Three-index conditions on a few orbitals: triplet FeCO, (8e, 6o)

The model geometry, chosen for the triplet, is linear, with these bond lengths in Å: Fe–C 1.68; C–O 1.18. H is the Coulomb Hamiltonian of 8 electrons in the 6 natural orbitals of a ³A₂ CASSCF/cc-pVDZ solution, with 16 inner orbitals (10 a₁, 3 b₁, 3 b₂) kept full. This finite model is defined by its integrals in double precision, and its lower bounds say nothing about the continuum.

Orbitals (C2v labels; main atomic weights):
1 (b₁), 2 (b₂): Fe 3dπ
3 (a₁): σ on Fe; Fe 4s 53%, Fe 3d 45%
4 (a₁), 5 (a₂): Fe 3dδ
6 (a₁): σ on Fe; Fe 3d 47%, Fe 4s 33%, non-valence 11%

The determinant Φ with occupations |222110⟩ and unpaired spins up lies at −1374.9710 hartree. E is H's lowest triplet eigenvalue, in millihartree (mEh) from there, and −E will be called the correlation energy. On which orbitals must T1 and T2′ be imposed to mend the DQG lower bound?

Energy bounds are rounded outwards (lower ones down, upper ones up). The gaps and percentages that follow come from the printed numbers, and are rounded up where marked ≤.

⟨H⟩ is linear in the one- and two-electron density matrices (the moments), so its minimum under conditions that every state obeys is a lower bound, here certified in interval arithmetic. The minimizing moments are called the optimum. With annihilators a, occupations n = a†a and their total N, ⟨B†B⟩ ≥ 0 for any linear combination B of monomials aa (D), a†a† (Q) or a†a (G). For aaa (T1) or a†aa (T2), the three-electron terms cancel in ⟨B†B + BB†⟩ ≥ 0. T2′ is ⟨B†B + CC†⟩ ≥ 0, where C is of type a†aa and B adds single annihilators to it. With S_z = S = 1, the sum rules are ⟨X(N↑ − 5)⟩ = ⟨X(N↓ − 3)⟩ = ⟨XS₊⟩ = 0 for X = 1 or a†a.

Full CI (28 ³A₂ functions) gives a state Ψ with the leading weights |222110⟩ 0.582, |221111⟩ 0.224, |220112⟩ 0.162, |112220⟩ 0.020, |111221⟩ 0.0066, |110222⟩ 0.0052 and occupations 1.968, 1.968, 1.434, 1.032, 1.032, 0.567. With such a weight, Φ may lie well above the Hartree–Fock determinant, which would make relative gaps look smaller. Ψ proves E ≤ −91.4195 and is numerically exact, so a lower bound's gap to that is its own slack. DQG gives E ≥ −93.99 in 0.07 s, a gap of 2.5705 mEh, or 2.8% of the correlation energy.

Restricted to k orbitals, T1 and T2′ are matrices with one row for each operator, or C(2k,3) + 2k C(2k,2) + 2k rows. The DQG optimum, with (uncertified) occupations 1.927, 1.927, 1.447, 1.057, 1.057, 0.585, violates them by over 10⁻⁵ on 1 of the 15 pairs, 4 of the 20 triples and 13 of the 15 quadruples of orbitals. An eigenvalue is the least value of a condition's mean square over B with coefficients of norm 1. Each line below adds the conditions on one of the most violated sets to DQG, or on all sets of a size at once, as separate matrices.
orbitals | rows | lowest eigenvalue | E ≥ | DQG gap closed
{3,6} | 32 | −0.0022 | −93.90 | 3.5%
{1,3,6} | 116 | −0.012 | −93.326 | 26%
{2,3,6} | 116 | −0.012 | −93.326 | 26%
{3,4,6} | 116 | −0.0078 | −93.79 | 7.8%
{1,2,4,5} | 288 | −0.036 | −92.165 | 71%
{1,3,4,6} | 288 | −0.013 | −93.149 | 33%
{2,3,4,6} | 288 | −0.013 | −93.149 | 33%
{1,2,3,6} | 288 | −0.012 | −92.746 | 48%
all pairs | 480 | – | −93.90 | 3.5%
all triples | 2320 | – | −92.820 | 46%
all quadruples | 4320 | – | −91.710 | 89%

Now grow the best of those quadruples, 1, 2 [Fe 3dπ] and 4, 5 [Fe 3dδ], by adding each time the orbital that exposes the lowest eigenvalue. The DQG optimum violates T1 on the set. Take B₁ = a₅↑a₂↓a₁↓ and B₂ = a₅↓a₅↑a₄↓ (braces are anticommutators).
rounded mean of | Ψ | DQG
{B₁†, B₁} = n₁↓n₂↓n₅↑ + (1−n₁↓)(1−n₂↓)(1−n₅↑) = 1 − n₁↓ − n₂↓ − n₅↑ + n₁↓n₂↓ + n₁↓n₅↑ + n₂↓n₅↑ | 0.912 | 0.892
{B₂†, B₂} = n₄↓n₅↑n₅↓ + (1−n₄↓)(1−n₅↑)(1−n₅↓) | 0.031 | 0.022
{B₁†, B₂} = −[n₅↑ + (1−n₅↑)]a†₁↓a†₂↓a₅↓a₄↓ = −a†₁↓a†₂↓a₅↓a₄↓ | −0.155 | −0.212
In the last column the cross term's size exceeds the Cauchy–Schwarz limit √(0.892×0.022) = 0.140. For B = B₁ + 3B₂, ⟨B†B + BB†⟩ = 0.892 + 9×0.022 − 6×0.212 = −0.182, against 0.261 in Ψ.
The DQG optimum violates T2′ on the set. Take B₁ = a†₅↓a₄↑a₂↓ and B₂ = a†₁↓a₄↓a₄↑.
rounded mean of | Ψ | DQG
{B₁†, B₁} = n₂↓n₄↑(1−n₅↓) + (1−n₂↓)(1−n₄↑)n₅↓ = n₅↓ + n₂↓n₄↑ − n₂↓n₅↓ − n₄↑n₅↓ | 0.856 | 0.850
{B₂†, B₂} = (1−n₁↓)n₄↑n₄↓ + n₁↓(1−n₄↑)(1−n₄↓) | 0.030 | 0.039
{B₁†, B₂} = −[n₄↑ + (1−n₄↑)]a†₁↓a†₂↓a₅↓a₄↓ = −a†₁↓a†₂↓a₅↓a₄↓ | −0.155 | −0.212
In the last column the cross term's size exceeds the Cauchy–Schwarz limit √(0.850×0.039) = 0.182. For B = B₁ + 4B₂, ⟨B†B + BB†⟩ = 0.850 + 16×0.039 − 8×0.212 = −0.222, against 0.096 in Ψ. With 288 rows on {1,2,4,5} (0.2 s), E ≥ −92.165: 71% of the DQG gap is closed.

Adding orbital 3 or 6 would expose an eigenvalue of −0.0049 or −0.0026, so 3 [σ on Fe] is next. The previous optimum violates T1 on the enlarged set. Take B₁ = a₅↓a₄↓a₂↓ and B₂ = a₄↓a₃↓a₁↓.
rounded mean of | Ψ | optimum
{B₁†, B₁} = n₂↓n₄↓n₅↓ + (1−n₂↓)(1−n₄↓)(1−n₅↓) = 1 − n₂↓ − n₄↓ − n₅↓ + n₂↓n₄↓ + n₂↓n₅↓ + n₄↓n₅↓ | 0.0018 | 0.0046
{B₂†, B₂} = n₁↓n₃↓n₄↓ + (1−n₁↓)(1−n₃↓)(1−n₄↓) | 0.0001 | 0.0004
{B₁†, B₂} = −[n₄↓ + (1−n₄↓)]a†₂↓a†₅↓a₃↓a₁↓ = −a†₂↓a†₅↓a₃↓a₁↓ | −0.0003 | −0.0029
In the last column the cross term's size exceeds the Cauchy–Schwarz limit √(0.0046×0.0004) = 0.0014. For B = B₁ + 2B₂, ⟨B†B + BB†⟩ = 0.0046 + 4×0.0004 − 4×0.0029 = −0.0054, against 0.0010 in Ψ.
The previous optimum violates T2′ on the enlarged set. Take B₁ = n₁↓a₅↓, B₂ = n₂↓a₅↓, B₃ = a†₁↓a₄↓a₂↓ and B₄ = a†₁↓a₃↓a₂↓.
rounded mean of | Ψ | optimum
{B₁†, B₁} = n₁↓n₅↓ + n₁↓(1−n₅↓) = n₁↓ | 0.9699 | 0.9573
{B₂†, B₂} = n₂↓n₅↓ + n₂↓(1−n₅↓) | 0.9699 | 0.9573
{B₃†, B₃} = (1−n₁↓)n₂↓n₄↓ + n₁↓(1−n₂↓)(1−n₄↓) | 0.0020 | 0.0053
{B₄†, B₄} = (1−n₁↓)n₂↓n₃↓ + n₁↓(1−n₂↓)(1−n₃↓) | 0.0020 | 0.0053
{B₁†, B₂} = n₁↓n₂↓n₅↓ + n₁↓n₂↓(1−n₅↓) = n₁↓n₂↓ | 0.9679 | 0.9520
{B₁†, B₃} = −a†₁↓a†₅↓a₁↓a†₁↓a₄↓a₂↓ = −a†₁↓a†₅↓a₄↓a₂↓ | −0.0001 | 0.0003
{B₁†, B₄} = −a†₁↓a†₅↓a₁↓a†₁↓a₃↓a₂↓ = −a†₁↓a†₅↓a₃↓a₂↓ | −0.0003 | −0.0029
{B₂†, B₃} = −a†₁↓a₄↓a₂↓a†₂↓a†₅↓a₂↓ = a†₁↓a†₅↓a₄↓a₂↓ | 0.0001 | −0.0003
{B₂†, B₄} = −a†₁↓a₃↓a₂↓a†₂↓a†₅↓a₂↓ = a†₁↓a†₅↓a₃↓a₂↓ | 0.0003 | 0.0029
{B₃†, B₄} = [(1−n₁↓)n₂↓ − n₁↓(1−n₂↓)]a†₄↓a₃↓ = −(n₁↓ − n₂↓)a†₄↓a₃↓ | 0.0006 | 0.0057
For B = B₁ − B₂ − 2B₃ + 2B₄, the last column gives ⟨B†B + BB†⟩ = 0.9573 + 0.9573 + 4×0.0053 + 4×0.0053 − 2×0.9520 − 4×0.0003 − 4×0.0029 − 4×0.0003 − 4×0.0029 − 8×0.0057 = −0.0182, against 0.0136 in Ψ. With 580 rows on {1,2,3,4,5} (0.3 s), E ≥ −92.068: 75% of the DQG gap is closed.

Orbital 6 [σ on Fe] comes last. The previous optimum violates T1 on the enlarged set. Take B₁ = a₃↓a₃↑a₁↓, B₂ = a₆↓a₆↑a₁↓ and B₃ = a₆↑a₃↓a₁↓.
rounded mean of | Ψ | optimum
{B₁†, B₁} = n₁↓n₃↑n₃↓ + (1−n₁↓)(1−n₃↑)(1−n₃↓) = 1 − n₁↓ − n₃↑ − n₃↓ + n₁↓n₃↑ + n₁↓n₃↓ + n₃↑n₃↓ | 0.5872 | 0.5786
{B₂†, B₂} = n₁↓n₆↑n₆↓ + (1−n₁↓)(1−n₆↑)(1−n₆↓) | 0.1822 | 0.1794
{B₃†, B₃} = n₁↓n₃↓n₆↑ + (1−n₁↓)(1−n₃↓)(1−n₆↑) | 0.0584 | 0.0523
{B₁†, B₂} = [n₁↓ + (1−n₁↓)]a†₃↑a†₃↓a₆↓a₆↑ = a†₃↑a†₃↓a₆↓a₆↑ | −0.3174 | −0.3141
{B₁†, B₃} = −[n₁↓n₃↓ − (1−n₁↓)(1−n₃↓)]a†₃↑a₆↑ = (1 − n₁↓ − n₃↓)a†₃↑a₆↑ | 0.1777 | 0.1765
{B₂†, B₃} = −[n₁↓n₆↑ − (1−n₁↓)(1−n₆↑)]a†₆↓a₃↓ = (1 − n₁↓ − n₆↑)a†₆↓a₃↓ | −0.0895 | −0.0855
For B = B₁ + B₂ − 2B₃, the last column gives ⟨B†B + BB†⟩ = 0.5786 + 0.1794 + 4×0.0523 − 2×0.3141 − 4×0.1765 + 4×0.0855 = −0.0250, against 0.0154 in Ψ.
The previous optimum violates T2′ on the enlarged set. Take B₁ = a†₄↓a₃↓a₃↑, B₂ = a†₄↓a₆↓a₆↑ and B₃ = a†₄↓a₆↑a₃↓.
rounded mean of | Ψ | optimum
{B₁†, B₁} = n₃↑n₃↓(1−n₄↓) + (1−n₃↑)(1−n₃↓)n₄↓ = n₄↓ + n₃↑n₃↓ − n₃↑n₄↓ − n₃↓n₄↓ | 0.5874 | 0.5793
{B₂†, B₂} = (1−n₄↓)n₆↑n₆↓ + n₄↓(1−n₆↑)(1−n₆↓) | 0.1824 | 0.1798
{B₃†, B₃} = n₃↓(1−n₄↓)n₆↑ + (1−n₃↓)n₄↓(1−n₆↑) | 0.0586 | 0.0526
{B₁†, B₂} = [(1−n₄↓) + n₄↓]a†₃↑a†₃↓a₆↓a₆↑ = a†₃↑a†₃↓a₆↓a₆↑ | −0.3174 | −0.3141
{B₁†, B₃} = −[n₃↓(1−n₄↓) − (1−n₃↓)n₄↓]a†₃↑a₆↑ = −(n₃↓ − n₄↓)a†₃↑a₆↑ | 0.1777 | 0.1766
{B₂†, B₃} = −[(1−n₄↓)n₆↑ − n₄↓(1−n₆↑)]a†₆↓a₃↓ = (n₄↓ − n₆↑)a†₆↓a₃↓ | −0.0895 | −0.0855
For B = B₁ + B₂ − 2B₃, the last column gives ⟨B†B + BB†⟩ = 0.5793 + 0.1798 + 4×0.0526 − 2×0.3141 − 4×0.1766 + 4×0.0855 = −0.0231, against 0.0166 in Ψ. With 1,024 rows on {1,2,3,4,5,6} (0.8 s), E ≥ −91.4197: 99.99% of the DQG gap is closed, and 0.0002 mEh (≤ 0.00022% of the correlation energy) is left.

Leaving one orbital out loses part of the full gain, from DQG to T1 and T2′ on all orbitals:
orbital | occupation in Ψ | E ≥ | share of the full gain lost
1 [Fe 3dπ] | 1.968 | −92.743 | 51%
2 [Fe 3dπ] | 1.968 | −92.743 | 51%
3 [σ on Fe] | 1.434 | −92.104 | 27%
4 [Fe 3dδ] | 1.032 | −92.443 | 40%
5 [Fe 3dδ] | 1.032 | −92.443 | 40%
6 [σ on Fe] | 0.567 | −92.068 | 25%

So 4 of the 6 orbitals, with 28% of the rows, bring 71% of what all 6 gain.